Three particles of charge −1 and three of charge 1 in a parabolic dot, at coupling 0.25

In the 3D continuum and in oscillator units, H = Σ (pᵢ² + rᵢ²)/2 + 0.25Σ qᵢqⱼ/rᵢⱼ, with each pair counted once, q = −1 for three particles and q = 1 for three, and no exchange symmetry imposed. Bound the lowest energy E.

Final and intermediate bounds are rounded outwards (lower ones down, upper ones up). Gaps come from the printed numbers.

1. Hall and Post's identity. Σ pᵢ² = ((Σ pᵢ)² + Σ (pᵢ − pⱼ)²)/6, and the same holds for positions. A pair has r = rᵢⱼ, −i∇ = (pᵢ − pⱼ)/2 and g = 3qᵢqⱼ times the coupling. H is the centre of mass, at 3/2, plus 1/3 of a sum over pairs of h = −∇² + r²/4 + g/r, with g = 0.75 for three −− pairs, 0.75 for three ++ pairs and −0.75 for nine +− pairs. Replacing each h by its lowest level bounds E from below. That is an s level, so only s levels count here. At g = 0 the first two are 3/2 and 7/2. In the first, ⟨1/r⟩ = √(2/π), which is between 0.79788 and 0.79789, ⟨r⟩ is twice that, and 1/r has the variance 1 − 2/π < 0.3634.

2. Shared kinetic energy and Bazley. An attraction can take a share t of the kinetic energy, which makes a hydrogen atom at −g²/(4t) and leaves an oscillator scaled by √(1 − t). By Cauchy–Schwarz, a repulsion lifts the lowest level by at least g/⟨r⟩, up to the next s level (Bazley).
g = 0.75: h ≥ 1.5 + min(0.75/(2·0.79789), 2) ≥ 1.96998
g = −0.75: h ≥ 1.5·√0.6 − 0.75²/(4·0.4) ≥ 0.81033
So E ≥ 3/2 + 2·1.96998 + 3·0.81033 ≥ 7.8709.

3. Temple's inequality. In the ground state at g = 0, h has the mean 3/2 + g√(2/π) and the variance g²(1 − 2/π). If the mean is below the second s level, the lowest is at least mean − variance/(second − mean). A repulsion only raises levels, and for an attraction, Weyl's inequality bounds the second s level by the oscillator's second plus the atom's first.
g = 0.75: the second s level is at least 3.5, and the mean is between 2.09841 and 2.09842, so h ≥ 2.09841 − 0.3634·0.75²/(3.5 − 2.09842) ≥ 1.95256, and step 2's value stays.
g = −0.75: the second s level is at least 3.5·√0.74 − 0.75²/(4·0.26) ≥ 2.469, and the mean is between 0.90158 and 0.90159, so h ≥ 0.90158 − 0.3634·0.75²/(2.469 − 0.90159) ≥ 0.77116, and step 2's value stays.
So Temple's inequality gains nothing here.

4. A squeezed Gaussian. Any state's mean energy bounds E from above. Take the ground state without charges, and multiply the variance of each relative (Jacobi) mode by some u, which makes its energy 0.75(u + 1/u). A pair whose variance is multiplied by s has ⟨1/r⟩ = √(2/π)/√s. A like pair has its group's factor. The variance of a +− pair comes from each particle's offset from its group's centre, with the share (n − 1)/(2n) for a group of n, and the rest from the centres' separation. Take u = 0.99 for the two modes within the negative charges, 1 for the two modes within the positive charges and 0.83 for the motion of one sign against the other. A +− pair's variance is then multiplied by (1/3)·0.99 + 1/3 + (1/3)·0.83 = 0.94.
The relative oscillators give 0.75·(2·(0.99 + 1/0.99) + 2·(1 + 1) + 0.83 + 1/0.83) ≤ 7.52627, and the charges 0.25·√(2/π)·(3/√0.99 + 3 − 9/√0.94) ≤ −0.65180. So E ≤ 3/2 + 7.52627 − 0.65180 ≤ 8.3745.

Result: 7.8709 ≤ E ≤ 8.3745. The gap is 28.0% of the attraction in the free ground state, 9·0.25·√(2/π) ≈ 1.80. So the charges lower the energy from 9.

Second case. H = Σ (pᵢ² + rᵢ²)/2 + 0.33Σ qᵢqⱼ/rᵢⱼ, with each pair counted once, q = −1 for three particles and q = 1 for three, and no exchange symmetry imposed.

1. Hall and Post's identity. H is the centre of mass, at 3/2, plus 1/3 of a sum over pairs of h = −∇² + r²/4 + g/r, with g = 0.99 for three −− pairs, 0.99 for three ++ pairs and −0.99 for nine +− pairs.

2. Shared kinetic energy and Bazley.
g = 0.99: h ≥ 1.5 + min(0.99/(2·0.79789), 2) ≥ 2.1203
g = −0.99: h ≥ 1.5·√0.5 − 0.99²/(4·0.5) ≥ 0.5706
So E ≥ 3/2 + 2·2.1203 + 3·0.5706 ≥ 7.452.

3. Temple's inequality.
g = 0.99: the second s level is at least 3.5, and the mean is between 2.2899 and 2.2900, so h ≥ 2.2899 − 0.3634·0.99²/(3.5 − 2.2900) ≥ 1.9955, and step 2's value stays.
g = −0.99: the second s level is at least 3.5·√0.66 − 0.99²/(4·0.34) ≥ 2.122, and the mean is between 0.7100 and 0.7101, so h ≥ 0.7100 − 0.3634·0.99²/(2.122 − 0.7101) ≥ 0.4577, and step 2's value stays.
So Temple's inequality gains nothing here.

4. A squeezed Gaussian. Take u = 1 for the two modes within the negative charges, 1 for the two modes within the positive charges and 0.8 for the motion of one sign against the other. A +− pair's variance is then multiplied by 1/3 + 1/3 + (1/3)·0.8 = 14/15.
The relative oscillators give 0.75·(2·(1 + 1) + 2·(1 + 1) + 0.8 + 1/0.8) = 7.5375, and the charges 0.33·√(2/π)·(3 + 3 − 9/√(14/15)) ≤ −0.8730. So E ≤ 3/2 + 7.5375 − 0.8730 ≤ 8.165.

Result: 7.452 ≤ E ≤ 8.165. The gap is 30.1% of the attraction in the free ground state, 9·0.33·√(2/π) ≈ 2.37. So the charges lower the energy from 9.

Third case. H = Σ (pᵢ² + rᵢ²)/2 + 0.47Σ qᵢqⱼ/rᵢⱼ, with each pair counted once, q = −1 for three particles and q = 1 for three, and no exchange symmetry imposed.

1. Hall and Post's identity. H is the centre of mass, at 3/2, plus 1/3 of a sum over pairs of h = −∇² + r²/4 + g/r, with g = 1.41 for three −− pairs, 1.41 for three ++ pairs and −1.41 for nine +− pairs.

2. Shared kinetic energy and Bazley.
g = 1.41: h ≥ 1.5 + min(1.41/(2·0.79789), 2) ≥ 2.3835
g = −1.41: h ≥ 1.5·√0.4 − 1.41²/(4·0.6) ≥ 0.1203
So E ≥ 3/2 + 2·2.3835 + 3·0.1203 ≥ 6.627.

3. Temple's inequality.
g = 1.41: the second s level is at least 3.5, and the mean is between 2.6250 and 2.6251, so h ≥ 2.6250 − 0.3634·1.41²/(3.5 − 2.6251) ≥ 1.7992, and step 2's value stays.
g = −1.41: the second s level is at least 3.5·√0.54 − 1.41²/(4·0.46) ≥ 1.491, and the mean is between 0.3749 and 0.3750, so h ≥ 0.3749 − 0.3634·1.41²/(1.491 − 0.3750) ≥ −0.2725, and step 2's value stays.
So Temple's inequality gains nothing here.

4. A squeezed Gaussian. Take u = 0.97 for the two modes within the negative charges, 1 for the two modes within the positive charges and 0.7 for the motion of one sign against the other. A +− pair's variance is then multiplied by (1/3)·0.97 + 1/3 + (1/3)·0.7 = 0.89.
The relative oscillators give 0.75·(2·(0.97 + 1/0.97) + 2·(1 + 1) + 0.7 + 1/0.7) ≤ 7.5979, and the charges 0.47·√(2/π)·(3/√0.97 + 3 − 9/√0.89) ≤ −1.3102. So E ≤ 3/2 + 7.5979 − 1.3102 ≤ 7.788.

Result: 6.627 ≤ E ≤ 7.788. The gap is 34.3% of the attraction in the free ground state, 9·0.47·√(2/π) ≈ 3.38. So the charges lower the energy from 9.